Free energy of a lattice gas with plaquette interactions

Each site of the infinite square lattice is empty (0) or occupied (1). Every 2×2 block has Boltzmann weight 2 with no particle, just a diagonal pair or four particles; 1 with one particle, just an adjacent pair or three particles. Bound κ = lim Z^(1/N), where Z sums these weights on a rectangle of N sites with free boundaries. The free energy per site is −kT ln κ.

Bounds are rounded outwards (lower ones down, upper ones up), and the gaps between them come from the printed numbers.

Let λₙ and μₙ be the growth factors of Z per row on an open strip and on a cylinder, with rows of n sites. Building Z column by column instead uses a matrix S that is symmetric, because the weights are mirror symmetric. Rayleigh's principle for S, with half of a strip as trial vector, gives κ^(n−m) ≥ λₙ/λₘ for odd m < n, and tr Sⁿ gives κⁿ ≤ μₙ for even n (Calkin–Wilf).

Each growth factor is the top eigenvalue of a transfer matrix T. Rows equivalent under spatial symmetry or exchanging 0 with 1 form one class. Entry (i, j) sums the weights of all rows of class j that can follow one of class i.

Strip of 1, on 0 alone: λ₁ = 2.
Strip of 2, on 00, 01: T = [3 2; 2 3], so λ₂ = 5.
Cylinder of 2, joined both ways round, on 00, 01: T = [5 2; 2 5], so μ₂ = 7.
Strip of 3, on 000, 001, 010: T = [5 6 2; 3 6 3; 2 6 5] has the characteristic factor x² − 13x + 6, so λ₃ = (13 + √145)/2 ≈ 12.521.
Cylinder of 3, on 000, 001: T = [9 9; 3 12], so μ₃ = (21 + 3√13)/2 ≈ 15.908.
Strip of 4, on 0000, 0001, 0010, 0011, 0101, 0110: T = [9 10 6 4 2 3; 5 9 7 3 3 4; 3 7 9 4 5 3; 4 6 8 6 3 2; 2 6 10 3 9 4; 3 8 6 2 4 6] has the characteristic factor x³ − 35x² + 117x − 90, so λ₄ ≈ 31.361.
Cylinder of 4, on 0000, 0001, 0011, 0101: T = [17 20 8 2; 5 20 8 5; 4 16 10 4; 2 20 8 17] has the characteristic factor x³ − 49x² + 378x − 648, so μ₄ ≈ 39.943.
Strip of 5, on 00000, 00001, 00010, 00011, 00100, 00101, 00110, 01001, 01010, 01110: T = [17 18 10 12 5 6 8 6 2 5; 9 15 12 9 3 6 9 9 3 6; 5 12 10 9 5 12 8 9 5 5; 6 9 9 15 6 9 9 6 3 3; 5 6 10 12 8 12 8 6 5 2; 3 6 12 9 6 15 9 9 9 3; 4 9 8 9 4 9 10 9 4 4; 3 9 9 6 3 9 9 15 6 6; 2 6 10 6 5 18 8 12 17 5; 5 12 10 6 2 6 8 12 5 8] maps (16, 14, 14, 13, 13, 14, 12, 13, 16, 13) to (1240, 1113, 1096, 1020, 1012, 1113, 950, 1020, 1240, 1012), so 1240/16 ≤ λ₅ ≤ 1113/14. Numerically, λ₅ ≈ 78.551.
Cylinder of 6, on 000000, 000001, 000011, 000101, 000111, 001001, 001011, 010101: T = [65 102 60 30 24 15 24 2; 17 69 48 45 21 18 36 5; 10 48 51 36 24 18 36 4; 5 45 36 69 18 21 48 17; 8 42 48 36 30 18 36 5; 5 36 36 42 18 30 48 8; 4 36 36 48 18 24 51 10; 2 30 24 102 15 24 60 65] maps (55, 42, 36, 42, 35, 35, 36, 55) to (13618, 10387, 8900, 10387, 8695, 8695, 8900, 13618), so 8900/36 ≤ μ₆ ≤ 8695/35. Numerically, μ₆ ≈ 247.48.

Each eigenvalue lies between a Rayleigh quotient and the largest ratio (Tv)ᵢ/vᵢ of a positive vector (Collatz–Wielandt), and what follows uses those enclosures unrounded, or the exact values. The table skips some odd n, takes the best m, and gives the least gap so far in ln κ over the estimated entropy, Δ ≈ 0.632 per site.
n | m | κ ≥ | κ ≤ | gap/Δ | time
2 | 1 | 2.5000 | 2.6458 | 9.0% | <0.01 s
3 | 1 | 2.5020 | – | 8.8% | <0.01 s
4 | 3 | 2.5046 | 2.5140 | 0.59% | <0.01 s
5 | 3 | 2.5047 | – | 0.59% | <0.01 s
6 | 5 | 2.50478 | 2.50568 | 0.057% | <0.01 s
8 | 7 | 2.50478 | 2.50490 | 0.0076% | <0.01 s
10 | 9 | 2.504785 | 2.504800 | 0.00095% | <0.01 s
12 | 11 | 2.5047857 | 2.5047878 | 0.00013% | 0.03 s
14 | 13 | 2.50478578 | 2.50478609 | 2.0×10⁻⁵% | 0.1 s
16 | 15 | 2.504785786 | 2.504785834 | 3.0×10⁻⁶% | 0.6 s

Altogether 0.918203216 ≤ ln κ ≤ 0.918203236. With all weights raised to the powers 1 ∓ 0.0005, μ₁₆ gives κ ≤ 2.504426978 and κ ≤ 2.505144839. As ln κ is convex in that power, chords to κ ≥ 2.504785786 bound its slope, the mean log weight per site: 0.28651 ≤ ⟨ln w⟩ ≤ 0.28668. So the entropy has 0.63152 ≤ ln κ − ⟨ln w⟩ ≤ 0.63170.